An electron in a plane with charges 1 and −0.25 at a separation of 0.6: finding a lower bound with a short, complete proof

An electron moves in the xz plane around two fixed point charges on the z axis: A, of charge 1, at z = −0.3, and B, of charge −0.25, at z = 0.3. Its distances are a from A and b from B. E is the ground-state energy. In atomic units, without the constant Coulomb energy between A and B,
  H = −∇²/2 + V, with V = 1/(4b) − 1/a.
A large variational calculation gives E ≈ −1.56896 (computed), and the continuum starts at 0. The task is to prove a lower bound without a basis set.

Use the elliptic coordinates λ = 5(a + b)/3 and μ = 5(a − b)/3, and let p = λ² − μ², so that λ ≥ 1, −1 ≤ μ ≤ 1 and V = 25μ/(6p) − 5λ/(2p). The lowest state is unique and has no nodes, so it is a function of λ and μ. With Δ = ∇²,
  |∇λ|² = 100(λ² − 1)/(9p), |∇μ|² = 100(1 − μ²)/(9p), ∇λ·∇μ = 0, Δλ = 100λ/(9p), Δμ = −100μ/(9p).

The local energy of φ = exp(−S) is
  W = Hφ/φ = V + ΔS/2 − |∇S|²/2.
For any state ψ of this form, integration by parts gives ⟨ψ|H − W|ψ⟩ = ∫|∇ψ − ψ∇φ/φ|²/2 ≥ 0, so E ≥ inf W (Barta's inequality). Here S must be finite inside the region. It may have cusps, but no kink across a line, which would add a delta function to W. To be checked by hand, the proof must be short, so allow at most 25 terms in the numerator of W minus a constant, as one fraction in λ and μ. Limits are for ε → 0⁺. Proved bounds are rounded outwards.

A beam search adds simple terms to S one at a time, within that limit, with constants sized from the variational calculation. At each step it keeps up to three forms of S, judged by their gap to the computed E and the length of the numerator, and in all it tries about 150. The steps below retrace the winning form, and show in hindsight that all but the last fall short of the final bound. Each new term is compared with others that are picked afterwards, from those that do clearly worse, or from the best few of those that are too long for the search.

Start with S = αλ + βμ, for which
  W = −50α²(λ² − 1)/(9p) − 50β²(1 − μ²)/(9p) + 5(20α − 9)λ/(18p) + 25(3 − 4β)μ/(18p).
A search over simple configurations finds a few that bound inf W from above.
  At λ = 1, μ = ε − 1 (at A), εW tends to C₁ = 25α/9 + 25β/9 − 10/3, which must not be negative.
  At λ = 1/ε + 1, μ = 0 (far away, in the midplane), W tends to W₁ = −50α²/9.
  At λ = 1, μ = −0.5 (between A and B, 0.15 from A), W is W₂ = −50β²/9 + 200α/27 + 100β/27 − 55/9.
So inf W ≤ 2W₁/3 + W₂/3 + C₁/2 = −100α²/27 − 50β²/27 + 625α/162 + 425β/162 − 100/27 = −9175/5184 − 25(48α − 25)²/15552 − 25(24β − 17)²/7776. Whatever the coefficients, that is at most −1.76.

Some candidates for a term γf, with all the coefficients optimized (computed):
  f | terms in the numerator | best γ | inf W
  μ²/λ | 13 | 0.014 | −1.777
  λμ | 7 | no gain (meaning under about 1% of what is left to gain)
  μ² | 7 | 0.020 | −1.742
  ln(λ) | 7 | 0.037 | −1.689
Another candidate within the limit, ln(2 + λ), does better at this step. But the winning form has f = ln(λ), for which Δf = 100/(9λ²p), so that S = αλ + βμ + γ ln(λ) and
  W = −50γ(λ² − 1)/(9λ²p) + 50γ/(9p) − 50β²(1 − μ²)/(9p) + 5(20α − 9)λ/(18p) + 25(3 − 4β)μ/(18p) − 50(γ/λ + α)²(λ² − 1)/(9p).
A search over simple configurations finds a few that bound inf W from above.
  At λ = 1, μ = −2/3 (between A and B, 0.10 from A), W is W₁ = −50β²/9 + 10α + 20β/3 + 10γ − 19/2.
  At λ = 1.5, μ = −1 (on the axis, 0.15 from A), W is W₂ = −50α²/9 − 200αγ/27 − 200γ²/81 + 20α/3 + 40β/9 + 160γ/81 − 19/3.
  At λ = 1/ε + 1, μ = 0.5 (far away, on the side of B), W tends to W₃ = −50α²/9.
  At λ = 2, μ = −2/3 (0.40 from A), W is W₄ = −75α²/16 − 75αγ/16 − 125β²/144 − 75γ²/64 + 25α/8 + 25β/24 + 25γ/64 − 35/16.
So inf W ≤ 9W₁/50 + W₂/50 + W₃/50 + 39W₄/50 = −1117α²/288 − 3287αγ/864 − 161β²/96 − 9989γ²/10368 + 1049α/240 + 1513β/720 + 22231γ/10368 − 8503/2400, which is concave. Whatever the coefficients, that is at most −1.653.

Some candidates for a term δf, with all the coefficients optimized (computed):
  f | terms in the numerator | best δ | inf W
  1/λ | 9 | 0.027 | −1.666
  λμ | 11 | no gain
  ln(2 − μ²) | 19 | −0.012 | −1.662
  1/(2 + μ) | 27 | 0.027 | −1.662
  ln(2 − μ) | 17 | −0.34 | −1.606
  μ²/(0.5 + μ²) | 31 | −0.0072 | −1.677
The winning form has f = ln(2 − μ), for which Δf = (100μ/(2 − μ) − 100(1 − μ²)/(2 − μ)²)/(9p), so that S = αλ + βμ + γ ln(λ) + δ ln(2 − μ) and
  W = −50γ(λ² − 1)/(9λ²p) + 50γ/(9p) + 5(20α − 9)λ/(18p) + 25(3 − 4β)μ/(18p) + 50δμ/(9p(2 − μ)) − 50δ(1 − μ²)/(9p(2 − μ)²) − 50(γ/λ + α)²(λ² − 1)/(9p) − 50(1 − μ²)(β − δ/(2 − μ))²/(9p).
A search over simple configurations finds a few that bound inf W from above.
  At λ = 1/ε + 1, μ = 1/3 (far away, on the side of B), W tends to W₁ = −50α²/9.
  At λ = 1.2, μ = −1 (on the axis, 0.060 from A), W is W₂ = −50α²/9 − 250αγ/27 − 625γ²/162 + 500α/33 + 1250β/99 + 15625γ/1782 − 1250δ/297 − 1075/66.
  At λ = 1.5, μ = −0.5 (0.30 from A), W is W₃ = −125α²/36 − 125αγ/27 − 25β²/12 + 5βδ/3 − 125γ²/81 − δ²/3 + 25α/6 + 25β/18 + 100γ/81 − 8δ/9 − 35/12.
  At λ = 1.2, μ = 1 (on the axis, 0.060 from B), W is W₄ = −50α²/9 − 250αγ/27 − 625γ²/162 + 500α/33 − 1250β/99 + 15625γ/1782 + 1250δ/99 + 175/66.
  At λ = 1, μ = −0.5 (between A and B, 0.15 from A), W is W₅ = −50β²/9 + 40βδ/9 − 8δ²/9 + 200α/27 + 100β/27 + 200γ/27 − 64δ/27 − 55/9.
So inf W ≤ 2537W₁/9900 + W₂/10 + 284W₃/495 + W₄/50 + W₅/20 = −2425α²/594 − 10070αγ/2673 − 875β²/594 + 350βδ/297 − 21625γ²/16038 − 70δ²/297 + 1360α/297 + 1775β/891 + 34175γ/16038 − 710δ/891 − 4223/1188, which is concave. Whatever the coefficients, that is at most −1.596.

Some candidates for a term ηf, with all the coefficients optimized (computed):
  f | terms in the numerator | best η | inf W
  μ⁵ | 25 | −0.00026 | −1.604
  μ² | 19 | 0.0043 | −1.600
  ln(1 + λ) | 22 | 0.077 | −1.580
  μ³ | 21 | −0.00084 | −1.602
  ln(5 + λ − μ) | 35 | 0.084 | −1.593
The winning form has f = ln(1 + λ), for which Δf = (100λ/(1 + λ) − 100(λ² − 1)/(1 + λ)²)/(9p), so that S = αλ + βμ + γ ln(λ) + δ ln(2 − μ) + η ln(1 + λ).
The optimum has α ≈ 0.533, β ≈ 0.519, γ ≈ −0.00553, δ ≈ −0.347 and η ≈ 0.0768. To leave room to round the coefficients, aim for E ≥ −1.582. No short proof of that is found, nor of E ≥ −1.584, so settle for E ≥ −1.59.

Round the coefficients to fractions one at a time, optimizing the rest again. Repeat with larger denominators, and keep the shortest proof found. With S = 0.534λ + 0.518μ − 0.005 ln(λ) − 0.348 ln(2 − μ) + 0.076 ln(1 + λ),
  p(V + 1.59) = 159λ²/100 − 5λ/2 + 25μ/6 − 159μ²/100
  pΔS/2 = −1/(36λ²) + 89λ/30 + 19λ/(45(1 + λ)) + 19/(45(1 + λ)²) − 19λ²/(45(1 + λ)²) − 259μ/90 − 29μ/(15(2 − μ)) + 29(1 − μ²)/(15(2 − μ)²)
  p|∇S|²/2 = 50(λ² − 1)(−1/(200λ) + 267/500 + 19/(250(1 + λ)))²/9 + 50(1 − μ²)(259/500 + 87/(250(2 − μ)))²/9
The variables separate, as p(W + 1.59) = F + G with
  F = −1/(36λ²) + 7λ/15 + 159λ²/100 + 19λ/(45(1 + λ)) + 19/(45(1 + λ)²) − 19λ²/(45(1 + λ)²) − 50(λ² − 1)(−1/(200λ) + 267/500 + 19/(250(1 + λ)))²/9
  G = 58μ/45 − 159μ²/100 − 29μ/(15(2 − μ)) + 29(1 − μ²)/(15(2 − μ)²) − 50(1 − μ²)(259/500 + 87/(250(2 − μ)))²/9
Numerically, F is lowest near λ = 1.00, at 2.2400, and G near μ = −1.00, at −2.2344. As p > 0, it is enough to prove F ≥ 2.237 and G ≥ −2.237.
Clearing the denominators of F,
  N = 180000λ²(1 + λ)(F − 2.237) = −4975 − 11075λ + 40075λ² − 33205λ³ + 9216λ⁴ + 1044λ⁵
Put λ = 1 + w, with w ≥ 0. Then
  N = 1080 + 11544w + 6196w² + 14099w³ + 14436w⁴ + 1044w⁵
Clearing the denominators of G,
  M = 45000(2 − μ)²(2.237 + G) = 10796 + 13796μ − 5752μ² − 14256μ³ − 4469μ⁴
Put μ = 2v − 1, with 0 ≤ v ≤ 1. Then
  M = 1035 + 816v + 40808v² + 28960v³ − 71504v⁴ = 16v(1 − v)(51 + 1810v²) + 8(1 − v²)(115 + 5318v²) + 115
In the final forms, every term is a product of squares and of factors that are nonnegative in the allowed ranges, so W ≥ −1.59 everywhere, and E ≥ −1.59.